Laser alignment of iodoalumane at 100 GW/cm²

Treat iodoalumane (SMILES [AlH2][I]) as a rigid rotor with polarizabilities 12.49, 9 and 8.06 Å³ along its principal axes of inertia a, b and c (B3LYP/def2-TZVPPD), in a linearly polarized, nonresonant laser. With no angular momentum about the polarization, a state is a function of the polarization's direction n = (x, y, z) in that frame. In GHz, with L = −i n×∇ on the unit sphere, rounded rotational constants, a coupling of 0.3163 per Å³·GW/cm² and an isotropic shift dropped,

H = 130.3 L_x² + 3.301 L_y² + 3.219 L_z² − 140x² − 30y².

Ignoring nuclear spin, bound the ground level E, the distance δ to the lowest level that is odd under n → −n, and the alignment ⟨x²⟩. All claims are about this model, not about experiment.

Bounds, including derived ones, are rounded outwards (lower ones down, upper ones up). Percentages come from the printed numbers.

Write X = x², Y = y² and Z = z², so that X + Y + Z = 1. Since ‖(iL_x − w·yz)ψ‖² ≥ 0, L_x² ≥ w(Z − Y) − w²YZ for any real w, and cyclically for the other axes. The choices w = (−0.093, 5.67, −5.58) give

130.3 L_x² ≥ −12.1179(Z − Y) − 1.1269647YZ,
3.301 L_y² ≥ 18.71667(X − Z) − 106.1235189ZX,
3.219 L_z² ≥ −17.96202(Y − X) − 100.2280716XY,

so H ≥ U ≈ −103.321X − 35.844Y − 30.835Z − 1.127YZ − 106.124ZX − 100.228XY. A quadratic on a triangle is lowest at a corner, or at a stationary point of an edge or of the inside. The corners give −103.321, −35.844 and −30.835, and the stationary points −105.987 at (0.842, 0, 0.158), −105.997 at (0.837, 0.163, 0) and −105.999 at (0.838, 0.112, 0.05). Hence E ≥ −106.00, where the potential alone gives −140.

The table shows what each square is worth, with the other w's optimized again. If the w's add to zero, U is the local energy of the exponential of a quadratic form, as in Barta's method. Slack is the distance to the best upper bound below, −103.06155078, relative to the zero-point energy 36.9.

choice | bound | slack
all three free | −106.00 | 8.0%
sum zero: (−0.093, 5.7, −5.607) | −106.01 | 8.0%
without 130.3 L_x² | −106.09 | 8.2%
without 3.301 L_y² | −115.5 | 34%
without 3.219 L_z² | −115.2 | 33%

Here the third free parameter gains almost nothing over Barta's form.

From above, |x|⁵ has ⟨x²⟩ = 11/13 and energy 6.52·25/9 − 140·11/13 − 30/13, so E ≤ −102.65, too high by 1.1% of the zero-point energy. To converge, keep the spherical harmonics of one parity up to degree J (Ritz's upper bound), and among the rest replace the potential by −140. That lowers H and leaves only degree J + 2 coupled, while higher degrees lie above 3.219(J + 4)(J + 5) − 140.

J (even, odd) | E | odd level | δ | time
0, 1 | [−138, −56] | [−127, −83] | [−71, 55] | 10 ms
2, 3 | [−113, −96] | [−105.2, −100.9] | [−10, 13] | 10 ms
4, 5 | [−103.37, −102.58] | [−103.09, −102.96] | [−0.51, 0.41] | 10 ms
6, 7 | [−103.066, −103.049] | [−103.0479, −103.0461] | [0.001, 0.020] | 20 ms
8, 9 | [−103.06158, −103.06142] | [−103.047542, −103.047530] | [0.01387, 0.01405] | 30 ms
10, 11 | [−103.06155089, −103.06155019] | [−103.04753963, −103.04753956] | [0.0140105, 0.0140114] | 40 ms
12, 13 | [−103.06155081, −103.06155078] | [−103.04753963, −103.04753959] | [0.0140111, 0.0140113] | 70 ms

This passes the three squares at J = 4. Without the laser δ would be 6.52, so it is now 0.0021 of that. E is concave in the coefficient 140 of −x², with slope −⟨x²⟩. It is at least −102.22455 at 139 and −103.89924 at 141, and at most −103.06155 midway. So (−102.22455 + 103.06155)/1 ≤ ⟨x²⟩ ≤ (−103.06155 + 103.89924)/1, and the a axis of iodoalumane has 0.83700 ≤ ⟨x²⟩ ≤ 0.83769. The last Ritz state has means (0.837, 0.082, 0.081) for (X, Y, Z), uncertified.

Gaps and ratios use the printed bounds unless stated. Intermediate decimals and uncertified values are each rounded from full precision.